Ground state of 3 logarithmic charges on the interval (0, 1) beside 2 fixed charges

3 classical unit charges move on the interval (0, 1), with the pair energy −ln|x − x′|. Each also has the energy U(x) = −2 ln|x| − 5 ln|x − 1|, from a charge 2 fixed at 0 and a charge 5 fixed at 1. Find the lowest energy E₀, and how close small clusters come to it from below.

Bounds are rounded outwards (lower ones down, upper ones up). Gaps come from the printed bounds.

With the order fixed, every term is convex, so the energy lies above its tangent plane and a stationary point is that sector's minimum. Following Stieltjes, let y = Π(x − x_i). The force on x_i from the other mobile charges is y″/(2y′), and must equal U′ = −2/x − 5/(x − 1). So (x² − x)y″ + (14x − 4)y′ vanishes at all 3 zeros of y, and is a multiple of y. The leading power fixes the factor as 48.

The operator acts as x ↦ 14x − 4, x² ↦ 30x² − 10x, x³ ↦ 48x³ − 18x². Matching powers from the top, each coefficient is the one before times −1, −5/17, −1/12, so y is proportional to the shifted Jacobi polynomial 204x³ − 204x² + 60x − 5, with zeros at 0.143, 0.319, 0.538.

The energy needs only symmetric functions. The discriminant Π(x_i − x_j)² is 2⁻⁴·3⁻¹·5·11·17⁻³, while |y(0)| = 2⁻²·3⁻¹·5·17⁻¹ and |y(1)| = 2⁻²·3⁻¹·5·11·17⁻¹. So
E₀ = 16 ln 2 + 7.5 ln 3 − 7.5 ln 5 − 5.5 ln 11 + 8.5 ln 17,
which lies between 18.153052 and 18.153053.

Cluster bounds, for comparison. Averaging over all subsets of m charges, E is 6/(m(m − 1)) times the mean energy of a subset in the weaker field tU, with t = (m − 1)/2. The same equation gives a subset's minimum. The last column is the gap per pair, relative to the unit coupling.
m | t | polynomial | best positions | minimum | factor | lower bound | gap
2 | 1/2 | 12x² − 8x + 1 | 0.167, 0.5 | 5.77219 | 3 | 17.316 | 28%